Ground-state bootstrap of a double well coupled to three harmonic modes

On the whole of ℝ⁴, with ħ = 1, H = ½(p_x² + p_y² + p_z² + p_w²) + V and
  V = (x² − 1)² + 0.5(y − x²)² + 0.25(z − x²/2)² + 0.25(w − x/2)².
Bound the ground energy E₀ on both sides.

Bounds, including derived ones, are rounded outwards (lower ones down, upper ones up). Widths and growth factors come from the printed numbers, and keep two significant digits.

Expanded, V = 1.5625x⁴ − x²y − 0.25x²z − 1.9375x² − 0.25xw + 0.5y² + 0.25z² + 0.25w² + 1. The ground state is invariant under (x, w) → (−x, −w). The partial derivatives of V are
  V_x = 6.25x³ − 2xy − 0.5xz − 3.875x − 0.25w
  V_y = −x² + y
  V_z = −0.25x² + 0.5z
  V_w = −0.25x + 0.5w
Stationarity, ⟨[H, O]⟩ = 0, gives
  O = xp_x: ⟨p_x²⟩ = 6.25⟨x⁴⟩ − 2⟨x²y⟩ − 0.5⟨x²z⟩ − 3.875⟨x²⟩ − 0.25⟨xw⟩
  O = yp_y: ⟨p_y²⟩ = −⟨x²y⟩ + ⟨y²⟩
  O = zp_z: ⟨p_z²⟩ = −0.25⟨x²z⟩ + 0.5⟨z²⟩
  O = wp_w: ⟨p_w²⟩ = −0.25⟨xw⟩ + 0.5⟨w²⟩
  O = p_y: −⟨x²⟩ + ⟨y⟩ = 0
  O = p_z: −0.25⟨x²⟩ + 0.5⟨z⟩ = 0
So E₀ = ⟨ε⟩, with ε = 4.6875x⁴ − 2.5x²y − 0.625x²z − 3.875x² − 0.5xw + y² + 0.5z² + 0.5w² + 1.

Every state has ⟨O†O⟩ ≥ 0, and the ground state also has ⟨O†[H, O]⟩ ≥ 0, as O cannot lower its energy. For O = ∂_x + W, with a polynomial W, these are ⟨P⟩ ≥ 0 and ⟨N⟩ ≥ 0, where
  P = xV_x + W² − W_x, N = ½V_xx − 2WV_x + 0.5|∇W|², and likewise in the other variables.

From below:
  O = ∂_x + 0.5x − 0.2w: P₁ = 6.25x⁴ − 2x²y − 0.5x²z − 3.625x² − 0.45xw + 0.04w² − 0.5
  O = ∂_y + 0.9y − 0.9x²: P₂ = 0.81x⁴ − 2.62x²y + 1.81y² − 0.9
  O = ∂_z + 0.7z − 0.3x²: P₃ = 0.09x⁴ − 0.67x²z + 0.99z² − 0.7
  O = ∂_w − 0.2x + 0.6w: P₄ = 0.04x² − 0.49xw + 0.86w² − 0.6
  ε − 0.5P₁ − 0.5P₂ − 0.5P₃ − 0.5P₄ = 1.1125x⁴ − 0.19x²y − 0.04x²z − 2.0825x² − 0.03xw + 0.095y² + 0.005z² + 0.05w² + 2.35
This equals 1.16 + Σ vᵀGv, where the positive pivots of G's Gaussian elimination show that it is a sum of squares:
  v = (z, y, x², 1), G = [0.005, 0, −0.02, 0; 0, 0.095, −0.095, 0; −0.02, −0.095, 1.1125, −1.04525; 0, 0, −1.04525, 1.19], pivots ≈ 0.0050, 0.095, 0.94, 0.025
  v = (w, x), G = [0.05, −0.015; −0.015, 0.008], pivots ≈ 0.050, 0.0035
Hence E₀ ≥ 1.16.

Give weight 1 to x and weight 2 to y, z, w and each momentum. Both conditions, for all O up to a total weight, and stationarity, for products of two such O, form a semidefinite program in the moments. Its least and greatest ⟨H⟩ bound E₀, and its duals are checked exactly. The width between the bounds is relative to the zero-point energy, E₀ − min V ≈ 2.24.

constraints | free moments | lower | upper | width | seconds
⟨V⟩ with position moments only | 11 | 0 | none | — | 0.02
weight 2, without ⟨O†[H, O]⟩ ≥ 0 | 8 | 1.35 | none | — | 0.03
weight 2 (10 operators) | 8 | 1.35 | 2.56 | 0.54 | 0.06
weight 3 (18 operators) | 24 | 2.206 | 2.48 | 0.12 | 0.1
weight 4 (54 operators) | 66 | 2.238883 | 2.23912 | 1.1×10⁻⁴ | 2
weight 5 (90 operators) | 176 | 2.2389539 | 2.23895636 | 1.1×10⁻⁶ | 18

Trial states give E₀ ≤ 2.289 (Hartree product) and E₀ ≤ 2.2389556 (26 oscillator states a variable). The bootstrap's upper bound passes the first at weight 4.

With constraints left out at weight 4, each bound's distance from the opposite end of the best interval, [2.2389539, 2.2389556], grows by the factor in brackets:

restriction | lower | upper
momenta appear in no product | 2.187 (×720) | 2.55 (×1900)
no product of two momenta | 2.2376 (×19) | 2.260 (×130)
⟨O†O⟩ only without momenta | 2.04 (×2700) | 2.259 (×120)
⟨O†O⟩ only to weight 3 | 2.2377 (×17) | 2.252 (×79)
no O of weight 4 acts on y | 2.23845 (×7.0) | 2.2444 (×33)

The same constraints bound other means. The further columns are uncertified.

mean of | certified at weight 4 | a loose optimum at weight 2, without ⟨O†[H, O]⟩ ≥ 0 | Hartree product state
y | [0.49453, 0.49471] | 1.05 | 0.46
z | [0.24726, 0.24736] | 0.53 | 0.23
x² | [0.49453, 0.49471] | 1.05 | 0.46
y² | [0.79440, 0.79457] | 1.61 | 0.71
z² | [0.77745, 0.77751] | 0.98 | 0.76
w² | [0.74642, 0.74650] | 0.84 | 0.71
x²y² | [0.48849, 0.48875] | not fixed | 0.33
z²w² | [0.58228, 0.58238] | not fixed | 0.54
y²w² | [0.60254, 0.60273] | not fixed | 0.50

The covariance of x² and y² is in [0.09540, 0.09590], so they are correlated. O = 0.49x + w + 0.13xy + 0.05xz − 0.08x³ has zero mean, ⟨O[H, O]⟩ ≤ 0.6167 and ⟨O²⟩ ≥ 0.9887, so E₁ − E₀ ≤ 0.624 (diagonalization gives 0.620). The harmonic approximation min V + ½Σω, with min V ≈ 0 and ω ≈ 0.66, 0.71, 0.84, 3.60, gives 2.905, which is provably too high.